Ground state of 15 particles with the Riesz repulsion 1/r² on a spherical cap

15 identical classical particles lie on the part z ≥ 1/2 of the sphere ρ² + z² = 1 (ρ is the distance from the z axis). Each of the 105 pairs adds v = 1/r², with r the straight-line distance. Enclose the lowest energy E₀ over all configurations.

Bounds, including the cost of any other n, are rounded outwards (lower ones down, upper ones up). Gaps come from the printed bounds.

The tangent in r² at r = 1.27 gives v ≥ 1.24 − 0.38441r² (rounded outwards). All points lie in a ball of squared radius 0.75, so Σ_pairs r² ≤ 168.75, and E₀ ≥ 65.3. A regular 15-gon at ρ = 0.86 has the distances 0.358, 0.7, 1.011, 1.278, 1.49, 1.636, 1.711. Unrounded, they give v = 7.82, 2.04, 0.978, 0.612, 0.451, 0.374, 0.342, so E₀ ≤ 189.3.

The best of 600 numerical descents (point group Cs), with its particles grouped by place on the meridian, and with distances and energies from the unrounded positions:
particles | ρ | z | azimuths φ (°) | nearest r | Σv within
4 | 0.428 | 0.904 | 49 139 229 319 | 0.6 to 0.61 | 13.6413
11 | 0.866 | 0.5 | 0 32 66 98 131 164 196 229 262 294 327 | 0.48 to 0.49 | 73.3422
Pairs between rows add 54.4738. The total, verified and rounded up, gives E₀ ≤ 141.458.

Let K(x, x′) = Σ_m K_m(s, s′) cos m(φ − φ′), s being the place on the meridian. If each K_m is a positive semidefinite form in a few functions of s, then Σ_ij K, with i = j included, is a sum of squares. Subtracting it and sharing the one-body terms among the pairs gives E₀ ≥ 105 min [v − 2K(x, x′) + W(x) + W(x′)] with W = −K(x, x)/14. With functions adapted to the trial configuration above, a semidefinite program picks K at sampled positions, and the minimum is then bounded rigorously on small cells that cover all positions. Its dual, the relaxed optimum, is a pair distribution that no configuration need have. The table gives its (uncertified) particle count and mean z in zones cut midway between the rows above. Gaps are relative to 15a|v′(a)| = 128, with a = 0.484 the median nearest distance.
functions for m = 0, 1, … | relaxed optimum | lower bound | gap | seconds
3 2 1 | 0.04 at 0.93, 14.96 at 0.5 | 91.2 | 39% | 7.6
4 2 2 1 1 1 | 3.03 at 0.92, 11.97 at 0.5 | 129.4 | 9.4% | 8.0
5 4 3 3 2 2 1 1 | 3.93 at 0.9, 11.07 at 0.5 | 139.89 | 1.2% | 6.7
7 5 5 4 4 3 3 3 2 1 1 1 1 | 4.06 at 0.9, 10.94 at 0.5 | 141.401 | 0.045% | 8.7
9 8 7 6 6 6 5 5 4 4 3 3 2 2 1 1 1 | 4.01 at 0.9, 10.99 at 0.5 | 141.420 | 0.030% | 8.6

A harmonic costs nothing on a thin ring where its own sum vanishes. On the trial's largest row, the unrounded angles give Σ_ij cos m(φ − φ′) = 1×10⁻⁷, 0, 3×10⁻⁵, 0.01, 1×10⁻⁹, 8×10⁻⁹, 0.02, 0.0002, 1×10⁻⁹, 1×10⁻⁵, 120.91, 1×10⁻⁵, 6×10⁻⁹, 0.0008 for m = 1 to 14. Of the best kernel's gap of 0.038 (with shares from unrounded values), 27% is the trial's Σ_ij K, led by m = 4 (21%) and m = 7 (5%). Passing from sampled positions to whole cells loses 64%, and the rest is pairs above the minimum.

The number n of particles with z > cos(23π/96) ≈ 0.73 is 4 in the trial and 4.01 in the best kernel's relaxed optimum. Once n is fixed, pairs with two, one or no particles there can have separate minima. For n = 4 a new kernel gives 6 × 1.08985 + 44 × 1.342778 + 55 × 1.378204 ≥ 141.422. One more kernel is made for n = 0 to 3 together and one for n = 5 to 15 together (31 s in all), and each n takes the best bound from any kernel, the earlier ones included:
n | E, at least
0 to 1 | 150.626
2 | 148.459
3 | 144.525
4 | 141.422
5 | 142.816
6 | 145.755
7 to 15 | 148.572
Every ground state thus has n = 4, and any other n costs at least 1.3 more. In all, 141.422 ≤ E₀ ≤ 141.458, a gap of 0.028% against the tangent's 59%.